How much frustration a ferromagnet on the kagome lattice with bonds across the hexagons survives, J = (−1, J₂)

Spins 1/2 sit on the infinite kagome lattice with bonds across the hexagons. Its 2D cell has three sites (A1 to A3), and A2(0,1) is A2 shifted by (0,1) cells. Each cell's nine bonds form two symmetry classes:
class 1, J₁ = −1: A1–A2, A1–A2(0,1), A1–A3, A1–A3(−1,1), A2–A3, A2–A3(−1,0) (making a connected net)
class 2, J₂ > 0: A1–A1(1,0), A2–A2(1,−1), A3–A3(0,1) (diameters of the hexagons, making chains)
H = Σ J Sᵢ·Sⱼ counts each bond once, with ħ = 1. Bound J₂*, the largest J₂ at which the fully polarized state is a ground state.

Bounds are rounded outwards (lower ones down, upper ones up). Gaps and percentages come from the printed bounds.

Let p₁, p₂ average the singlet projector Π = 1/4 − S·S by class. A cell's energy exceeds the polarized state's by 6p₁ − 3J₂p₂. Three spins obey aΠ₁₂ + bΠ₂₃ ≥ Π₁₃/(1/a + 1/b) for a, b > 0, like conductances in series. The path A1–A3–A2(1,0)–A1(1,0) spans a class-2 bond. Sharing each ferromagnetic coupling among that path's symmetry copies gives 2/3 to each of its three class-1 bonds. So J₂* ≥ 1/(3 × 3/2) = 2/9.

To test a magnon, tilt the spins by small angles proportional to u = 0, 1, 1 on A1, A2, A3, changing sign with each step along the second axis. A bond's Π is then proportional to (Δu)², and by class Σ(Δu)² is 4 × 1² = 4 and 2 × 2² = 8. So J₂* ≤ 4/8 = 1/2 = 0.5.

Each of these optimized states lies below the polarized one for J₂ over its entry, by interval arithmetic.
state | J₂* ≤
two magnons over 3000 nearby relative positions, with Bloch phases (0°, 180°) per cell | 0.488
three magnons over 9000 nearby relative positions, with Bloch phases (0°, 180°) per cell | 0.468
four magnons over 12000 nearby relative positions, with Bloch phases (0°, 180°) per cell | 0.471
twelve unentangled spins, repeated by (2,0) (0,2), with p₂ = 0.50 | 0.501
one 12-site cluster, repeated by (2,0) (0,2), with p₂ = 0.55 | 0.455
one 12-site cluster joined by three 4-site gates, repeated by (2,0) (0,2), with p₂ = 0.59 | 0.433

Spread the coefficients of 6p₁ − 3J₂p₂ over a cluster to make an operator W, perhaps with added terms whose weights cancel over equivalent places. If W ≥ 0, then summing its symmetry copies shows that no state lies below the polarized one, so J₂* ≥ J₂. Here are six of 44 clusters tried with tuned weights, each the best trade-off of bound and simplicity in its size range, except IV, picked as a weaker contrast:
I, a square with two of its twelve neighbours: A1, A3, A3(0,1), A1(1,0), A2(1,0), A2(0,1)
II, a square with four of its eleven neighbours: A1, A2, A3(−1,0), A1(−1,0), A2(−1,1), A3(−1,1), A3, A2(−1,0)
III, A1 with its six neighbours and four further sites: A1, A1(1,0), A1(−1,0), A2, A3, A2(0,1), A3(−1,1), A2(1,0), A3(−1,0), A3(0,1), A2(−1,1)
IV, a square with eight of its twelve neighbours: A1, A3, A3(0,1), A1(1,0), A2(1,0), A2(0,1), A2, A2(1,1), A1(0,1), A3(1,0), A1(1,−1), A3(−1,1)
V, a class-1 triangle with ten of its twelve neighbours: A1, A2, A3, A2(1,0), A2(0,1), A1(1,−1), A3(−1,1), A1(0,−1), A3(−1,0), A2(1,−1), A2(−1,1), A1(−1,0), A3(0,−1)
VI, A1 with its six neighbours and eight further sites: A1, A1(1,0), A1(−1,0), A2, A3, A2(0,1), A3(−1,1), A2(1,0), A3(−1,0), A3(0,1), A2(−1,1), A1(0,1), A1(0,−1), A1(1,−1), A1(−1,1)
The table has the best J₂ at which a search by Newton's method certified each, to 0.001, with the number of free weights in brackets.
cluster | sites | equal weights | tuned weights | added pair terms | added four-site terms | gap relative to 0.433 | seconds
I | 6 | 0.267 | none free | none free | none free | 38% | 0.1
II | 8 | 0.213 | 0.277 (6) | 0.277 (10) | 0.278 (59) | 36% | 1
III | 11 | 0.287 | 0.316 (4) | 0.326 (9) | 0.340 (56) | 21% | 18
IV | 12 | 0.179 | 0.280 (1) | 0.296 (2) | not run | 32% | 2
V | 13 | 0.288 | 0.322 (12) | 0.338 (33) | not run | 22% | 25
VI | 15 | 0.279 | 0.325 (7) | 0.342 (21) | not run | 21% | 51

At J₂ = 0.32, number the sites of V from 1 to 13 and share out these weights evenly:
Π, class 1, total 6: 1.12 over 1–2, 2–3; 0.19 over 1–3; 0.28 over 1–5, 3–4; 0.9 over 1–7, 3–6; 1.1 over 2–8, 2–9; 0.04 over 4–6, 5–7; 0.68 over 6–10, 7–11; 0.08 over 8–9; 0.91 over 8–13, 9–12; 0.7 over 10–13, 11–12
Π, class 2, total −0.96: −0.28 over 1–12, 3–13; −0.46 over 2–10, 2–11; −0.04 over 4–5; −0.18 over 6–8, 7–9
Interval Cholesky factorization proves W ≥ 0.0025 outside the polarized multiplet, where it vanishes, so J₂* ≥ 0.32. The table's 0.322 comes from a separate certificate at that J₂, with the weights tuned to seven decimals.

The best lower bound is the table's entry for VI with added pair terms, whose certificate isn't printed. So 0.342 ≤ J₂* ≤ 0.433. Cluster VI closes 57% of the distance from 2/9 to 0.433. The softest single magnon found would put the threshold at 0.500, which the state of one 12-site cluster joined by three 4-site gates proves too high by at least 0.067.